Bosons with pair hopping on the four-dimensional hypercubic lattice at filling 1/2

Each site of the infinite four-dimensional hypercubic lattice holds any number of bosons, n = b†b. A site has 8 neighbours.
H = −Σ_⟨ij⟩ K_ij + Σ u_i, with K_ij = b_i†b_j + b_i†²b_j² + h.c. and u = 15n(n − 1).
Bound e, the lowest energy per site at mean density ⟨n⟩ = 1/2.

Bounds and percentage ranges are rounded outwards (lower ends down, upper ends up). Gaps and other percentages come from the printed numbers.

Anderson's bound writes H as a sum of overlapping cluster Hamiltonians h, each at least its lowest level. A chemical potential handles the density: replacing u by v = u + 2.5n shifts e by 1.25. Each h conserves N = Σ n, so small N can be diagonalized (levels at or near the minimum are rounded down, to certified floors). For the tail of large N, h is bounded by a sum of one-site floors, since K_ij ≤ κ_i + κ_j with κ = n².
A bond has h = −K₁₂ + (1/8)(v₁ + v₂). On |1, 1⟩, |2, 0⟩ (symmetrized) it is [5/8, −2; −2, 19/8]. For N = 0…2 the lowest levels are 0, −0.6876, −0.683. For whole n the floor is 0.875n² − 1.5625n ≥ n − 1.6875 on each end, so h ≥ N − 3.375, which is at least −0.375 from N = 3 on. So e ≥ −1.25 + 4 × (−0.6876) ≥ −4.001.

For the star of bonds around a site, let h be 0.52u + 1.91n at the centre, plus the mean of 0.48u + 1.83n − 4K over its 8 neighbours. For N = 0…8 the lowest levels are 0, −0.576, −0.929, −1.147, −1.2529, −1.2536, −1.144, −0.911, −0.53, and none is below 0.032 from there to N = 14. For whole n the floor is 3.8n² − 5.89n ≥ 0.6n − 2.69 on the centre and 0.4n² − 0.67125n ≥ 0.6n − 0.9425 on each of 8 tips, so h ≥ 0.6N − 10.23, which is at least −1.23 from N = 15 on. The stars add up to H with u replaced by u + 3.74n, so e ≥ −1.87 − 1.2536 ≥ −3.124.

Trial states bound e from above. The best Gutzwiller product of one-site states that was found has probabilities P(0), P(1), … ≈ 0.541, 0.421, 0.035, 0.003, <0.001, … with |⟨b⟩| = 0.67. From its unrounded amplitudes, on-site energy 1.3212 and hopping −4.2148 give e ≤ −2.893. Products of clusters of 2 sites, holding 1/8 of the bonds, give −2.898. Those of 4 sites, holding 1/4 of the bonds, give −2.902.

In the table, a cluster's bonds first have equal weights within a class, each with its share of its ends. Then each u, n and bond gets its own weight. The chemical potential is optimized for every entry. Sectors up to the listed N are certified one by one, on symmetric states, which hold the lowest level by Perron–Frobenius. Gaps from the reweighted bounds to −2.902 are relative to T = 4.20, the size of the hopping energy in the cluster product.
clusters | sites | N ≤ | states in the largest sector | e ≥ (equal) | e ≥ (reweighted) | gap | seconds
bonds | 2 | 24 | 13 | −4.001 | −4.001 | 26% | 0.05
4-rings | 4 | 6 | 16 | −3.461 | −3.461 | 13% | 0.02
stars | 9 | 16 | 795 | −3.125 | −3.124 | 5.3% | 0.6

For the stars, leaving the weights of n or of u unoptimized gives −3.124 or −3.124. With all weights free, also making equivalent sites agree on every P(n) up to n = 4 adds nothing visible. At the reweighted optimum (−3.124) the 9-site cluster has N = 4 and 5 with weights 0.50 and 0.50, and P(n) ≈ 0.535, 0.432, 0.032, 0.001, <0.001, … on a site of degree 8, against 0.540, 0.422, 0.035, 0.003, <0.001, … in the cluster product. Thus −3.124 ≤ e ≤ −2.902, and the Gutzwiller bound is too high by 0.21% to 5.5% of T.

With the hopping scaled by s, using reweighted stars:
s | e ≥ | Gutzwiller e ≤ | its largest |⟨b⟩|
1/4 | −0.607 | −0.537 | 0.54
1/2 | −1.315 | −1.169 | 0.58
3/4 | −2.147 | −1.939 | 0.63
5/4 | −4.243 | −4.039 | 0.69
As e is concave in s, the true hopping energy at s = 1 is at least (−4.243 + 2.902)/0.25 = −5.364 and at most (−2.902 + 1.315)/0.5 = −3.174.